A ground-state bootstrap for a spin-½ chain with XXZ, ZXZ and ZZ terms

Each site n ∈ ℤ has a spin ½, with Pauli matrices Xₙ, Yₙ, Zₙ, and

H = Σₙ [−XₙXₙ₊₁Zₙ₊₂ + 0.5 ZₙXₙ₊₁Zₙ₊₂ − 0.5 ZₙZₙ₊₁].

Without a trial state, bound ⟨ZₙZₙ₊₁⟩ and the energy per site, e, in every translation-invariant ground state.

Bounds are rounded outwards (lower ones down, upper ones up). Widths and percentages come from the printed bounds.

A ground state is stationary and no local operator A can lower its energy, so ⟨[H, A]⟩ = 0 and ⟨A†[H, A]⟩ ≥ 0. Here

[H, Xₙ] = 2i(−0.5Zₙ₋₁Yₙ − 0.5YₙZₙ₊₁ − Xₙ₋₂Xₙ₋₁Yₙ + 0.5Zₙ₋₂Xₙ₋₁Yₙ + 0.5YₙXₙ₊₁Zₙ₊₂),
[H, Yₙ] = 2i(0.5Zₙ₋₁Xₙ + 0.5XₙZₙ₊₁ + Xₙ₋₂Xₙ₋₁Xₙ − 0.5Zₙ₋₂Xₙ₋₁Xₙ − Xₙ₋₁ZₙZₙ₊₁ + 0.5Zₙ₋₁ZₙZₙ₊₁ − 0.5XₙXₙ₊₁Zₙ₊₂ − ZₙXₙ₊₁Zₙ₊₂),
[H, Zₙ] = 2i(Xₙ₋₁YₙZₙ₊₁ − 0.5Zₙ₋₁YₙZₙ₊₁ + YₙXₙ₊₁Zₙ₊₂).

A semidefinite program over locally translation-invariant density matrices on four spins gives only ⟨ZₙZₙ₊₁⟩ ≥ −1. Each line adds one equation, or the real part of one inequality, rescaled and with its strings translated to the origin. It was picked for its gain and brevity, from up to 12 violated ones tried at that step. Its value at the previous optimum and the program's new bound follow.
- A = X₂ + iZ₁Y₂: ⟨2Z₁Z₂ − Z₁Z₃ + 2X₁X₂Z₃ − 2Z₁X₂Z₃ + Z₁X₃Z₄⟩ ≥ 1 (was −3.00), and now ⟨ZₙZₙ₊₁⟩ ≥ −0.553.
- A = Y₁Z₂: ⟨X₁ − 2X₁Z₂ + Z₁Z₂ + Z₁X₂Z₃ + 2X₁X₂X₃Z₄ + 2Y₁Y₂X₃Z₄ − Z₁X₂X₃Z₄⟩ = 0 (was −1.63), and now ⟨ZₙZₙ₊₁⟩ ≥ −0.502.
- A = Z₁Y₂: ⟨X₁ + Z₁Z₂ + Z₁X₂Z₃ − Z₁X₂X₃Z₄ − 2Z₁Z₂X₃Z₄⟩ = 0 (was −0.79), and now ⟨ZₙZₙ₊₁⟩ ≥ −0.440.
- A = X₁Y₂: ⟨2Z₁Z₂ − 2X₁X₃ + Z₁X₃ − X₁X₂Z₃ + Z₁Y₂Y₃ + X₁X₂X₃Z₄ + 2X₁X₂Y₃Y₄ + 2X₁Z₂X₃Z₄ − Z₁X₂Y₃Y₄⟩ = 0 (was −0.89), and now ⟨ZₙZₙ₊₁⟩ ≥ −0.430.

Starting afresh from ⟨ZₙZₙ₊₁⟩ ≤ 1:
- A = Z₁Y₂: ⟨X₁ + Z₁Z₂ + Z₁X₂Z₃ − Z₁X₂X₃Z₄ − 2Z₁Z₂X₃Z₄⟩ = 0 (was 1.00), and now ⟨ZₙZₙ₊₁⟩ ≤ 0.946.
- A = Y₁: ⟨X₁Z₂ + Z₁X₂ + 2X₁X₂X₃ − X₁X₂Z₃ − 2X₁Z₂Z₃ − Z₁X₂X₃ − 2Z₁X₂Z₃ + Z₁Z₂Z₃⟩ = 0 (was 0.52), and now ⟨ZₙZₙ₊₁⟩ ≤ 0.916.
- A = Y₁X₂: ⟨X₁Z₃ + 2Z₁Z₃ + Y₁Y₂Z₃ − Z₁X₂X₃ − 2X₁X₂X₃X₄ − Y₁Y₂X₃Z₄ + Z₁X₂X₃X₄⟩ = 0 (was 1.89), and now ⟨ZₙZₙ₊₁⟩ ≤ 0.876.
- A = 2Z₂ − Y₁Y₂: ⟨Z₁Z₂ − X₁Z₃ − 2Z₁Z₃ + 10X₁X₂Z₃ + Y₁Y₂Z₃ − Z₁X₂X₃ − 3Z₁X₂Z₃ − 2X₁X₂X₃X₄ − Y₁Y₂X₃Z₄ + Z₁X₂X₃X₄⟩ ≥ 0 (was −2.54), and now ⟨ZₙZₙ₊₁⟩ ≤ 0.844.

Starting afresh from e ≤ 1.056:
- A = 3Y₁ − iX₁Z₂: ⟨10Z₁Z₂ − 3Z₁Z₃ + 30X₁X₂Z₃ + 6Y₁Y₂Z₃ − 14Z₁X₂Z₃ − 6X₁X₂Z₄ + 3Z₁X₂Z₄⟩ ≥ 3 (was −36.77), and now e ≤ 0.203.
- A = X₁Y₂ + 3Y₁X₂: ⟨10Z₁Z₂ + 6Z₁Z₃ + 22X₁X₂Z₃ − 6Y₁Y₂Z₃ − 15Z₁X₂Z₃ + 6X₁X₂Z₄ − 3Z₁X₂Z₄ − 3Z₁X₃Z₄⟩ ≥ 0 (was −14.62), and now e ≤ 0.102.
- A = X₂ + iZ₁Y₂: ⟨2Z₁Z₂ − Z₁Z₃ + 2X₁X₂Z₃ − 2Z₁X₂Z₃ + Z₁X₃Z₄⟩ ≥ 1 (was −1.81), and now e ≤ −0.012.

The state may be averaged over complex conjugation and over the Pauli strings that commute with H, which settles many equations. With the remaining ones that fit the window (for single strings A within it), and the inequalities of all A on k adjacent spins, the bounds are as follows. Widths are those of e, relative to the estimate |e| ≈ 0.91349 from the trial state below.

spins | k | equations | ⟨ZₙZₙ₊₁⟩ | e | width / |e| | time
3 | 1 | 1 | −0.787 to 0.997 | −1.214 to 0.079 | 142% | 0.08 s
4 | 2 | 5 | −0.337 to 0.805 | −1.058 to −0.262 | 87% | 0.2 s
5 | 3 | 22 | 0.108 to 0.729 | −0.9235 to −0.623 | 33% | 2 s
6 | 3 | 92 | 0.166 to 0.716 | −0.920 to −0.646 | 30% | 29 s

A matrix-product state of bond dimension 32 has ⟨ZₙZₙ₊₁⟩ = 0.5979 and proves e ≤ −0.91349. On five spins:

conditions | ⟨ZₙZₙ₊₁⟩
equations only | −0.719 to 0.752
equations, k = 1 | −0.496 to 0.752
equations, k = 2 | −0.253 to 0.752
equations, k = 3 | 0.108 to 0.729
e ≤ −0.91349 only | 0.465 to 0.721
equations, k = 3, e ≤ −0.91349 | 0.533 to 0.664

The interval from commutators, of width 0.621, is 2.4 times wider than the one from the trial energy, of width 0.256. On five spins positivity alone gives e ≥ −0.9246, and commutators raise that to −0.9235, closing about 10% of its gap to −0.91349. Without a trial state, the best bounds are 0.166 ≤ ⟨ZₙZₙ₊₁⟩ ≤ 0.716 and −0.920 ≤ e ≤ −0.646. They come from the first table's row for six spins. The programs' certificates are not printed.